²⁴F in the d5/2–s1/2–d3/2 shell model with a surface delta force

²⁴F is modelled as one proton and seven neutrons outside an inert ¹⁶O core, in the finite basis of the orbits 0d5/2, 1s1/2 and 0d3/2 at ε = 0, 0.9 and 5.1 MeV. They interact only through the surface delta force −4πA δ(Ω₁₂), with all radial integrals set to 1 and A = 1.5 MeV for pairs of isospin 0 and 1 MeV for isospin 1. Bound the ground-state energy E, the lowest of 1,290 levels.

Bounds are rounded outwards (lower ones down, upper ones up). Gaps come from the printed numbers, and each set of other percentages is rounded to sum to 100%, counting any unlisted rest.

Diagonal elements of the interaction V, in MeV:
d5/2–d5/2, J = 0…5: −3.00, −2.44, −0.69, −1.37, −0.29, −2.14
d5/2–s1/2, J = 2, 3: −1.20, −3.00 (T = 0) and −1.20, 0 (T = 1)
d5/2–d3/2, J = 1…4: −5.40, −2.14, −1.11, −2.14 (T = 0) and 0, −0.34, 0, −1.14 (T = 1)
s1/2–s1/2, J = 0, 1: −1.00, −1.50
s1/2–d3/2, J = 1, 2: −3.00, −1.80 (T = 0) and 0, −0.80 (T = 1)
d3/2–d3/2, J = 0…3: −2.00, −1.80, −0.40, −1.80
Between J = 0 pairs in d5/2, s1/2, d3/2, V ≈ [−3.00, −1.73, −2.45; −1.73, −1.00, −1.41; −2.45, −1.41, −2.00].

Average over all determinants of protons (d5/2)¹, neutrons (d5/2)⁶ (s1/2)¹. Pair counts times means of the unrounded V, isospin 0 then 1, are 3.5·(−1.929) + 17.5·(−0.600) for d5/2–d5/2 and 0.5·(−2.250) + 6.5·(−0.500) for d5/2–s1/2. With Σε = 0.9, this centroid gives E ≤ −20.72.

H is the sum over 28 pairs of V + (ε₁ + ε₂)/7, whose lowest eigenvalues, with their (J, T), are at least −8.489 (1, 0), −5.540 (0, 1), −4.959 (3, 0) and −4.526 (2, 0). So E ≥ 28·(−8.489) ≥ −237.70. By Yang's bound one pair state holds at most 8·18/(2·24) = 3 pairs, so filling the multiplets gives E ≥ 9·(−8.489) + 9·(−5.540) + 10·(−4.959) ≥ −175.86.

Minimizing ⟨H⟩ over two-body density matrices that obey necessary conditions gives a lower bound. Coupled to good angular momentum, the matrix has 63 entries, with ⟨T²⟩ ≥ 12. D, Q and G require ⟨O†O⟩ ≥ 0 for O = aa, a†a† and a†a, and T1 and T2 require ⟨O†O + OO†⟩ ≥ 0 for a†a†a† and a†a†a, in blocks labelled by the rank and isospin of O. Where a row's optimum clearly violates a block not yet imposed, one is named. The last row gives up isospin averaging, to fix exactly Z = 1 valence proton.
conditions | blocks, largest size | E ≥ | gap | violated eigenvalue | time
D | 10, 5 | −166.90 | 3727% | G(1, 0): −2.2 | 30 ms
DQ | 20, 5 | −166.90 | 3727% | G(1, 0): −2.2 | 40 ms
DG | 22, 8 | −44.12 | 513% | T2(5/2, 1/2): −0.18 | 60 ms
DQG | 32, 8 | −44.12 | 513% | T2(5/2, 1/2): −0.18 | 80 ms
+T1 | 45, 22 | −44.09 | 512% | T2(3/2, 1/2): −0.18 | 0.2 s
+T2 | 60, 66 | −34.71 | 266% | – | 0.7 s
+sharp Z | 64, 130 | −26.98 | 64% | – | 22 s
From above, Hartree–Fock (0.2 s) gives −22.04 and diagonalization (1,290 states, 50 ms) gives −24.54. So −26.98 ≤ E ≤ −24.54 MeV, with the lower bound from the +sharp Z row, whose own certificate isn't printed. Gaps to that upper bound are shares of 3.82 MeV, the trial state's gain below the centroid.

In the trial state, the DQG certificate's squares make up its gap of 19.58 MeV (D 63%, G 37%). Of its 12 G blocks, these matter most. Listed, from unrounded values, are the lowest eigenvalue at the DQ optimum, the MeV lost if the block is dropped, its squares' value in the trial state, and the main transitions in its leading square.
block | eigenvalue | loss | value | transitions
(1, 0) | −2.15 | 14 | 2.47 | 63% d3/2→d5/2, 12% d5/2→d5/2, 11% d3/2→d3/2
(3, 0) | −2.10 | 8.7 | 2.91 | 67% d3/2→d5/2, 16% d3/2→d3/2, 7% d5/2→s1/2
(2, 0) | −2.10 | 3.8 | 1.02 | 57% d3/2→d5/2, 20% d3/2→s1/2, 8% d5/2→s1/2
(4, 0) | −1.42 | 0.10 | 0.37 | 84% d5/2→d5/2, 14% d3/2→d5/2
(2, 1) | −0.43 | 0.070 | 0.56 | 35% d3/2→s1/2, 21% s1/2→d5/2, 20% d3/2→d5/2

The orbits' occupations (uncertified), and the number of pairs in the fullest J = 0 isotriplet, with I the total spin:
optimum | d5/2 | s1/2 | d3/2 | pairs | ⟨I²⟩
DQ | 4.57 | 1.41 | 2.02 | 24.00 | −283.7
DQG | 4.86 | 1.64 | 1.50 | 0.55 | 0.2
+T1 | 4.84 | 1.63 | 1.53 | 0.57 | 0.2
+T2 | 5.03 | 1.68 | 1.28 | 1.35 | 0.6
Hartree–Fock | 6.24 | 1.50 | 0.26 | 0.96 | 10.8
diagonalization | 6.21 | 1.34 | 0.45 | 1.05 | 12.0

With ⟨H⟩ ≤ −24.54 added, the last rung proves that the lowest state has, on average, 4.20 to 6.78 nucleons in d5/2, 0.37 to 2.79 in s1/2 and 0.12 to 1.98 in d3/2. So d5/2 holds at least 0.22 fewer than the 7 of simple filling.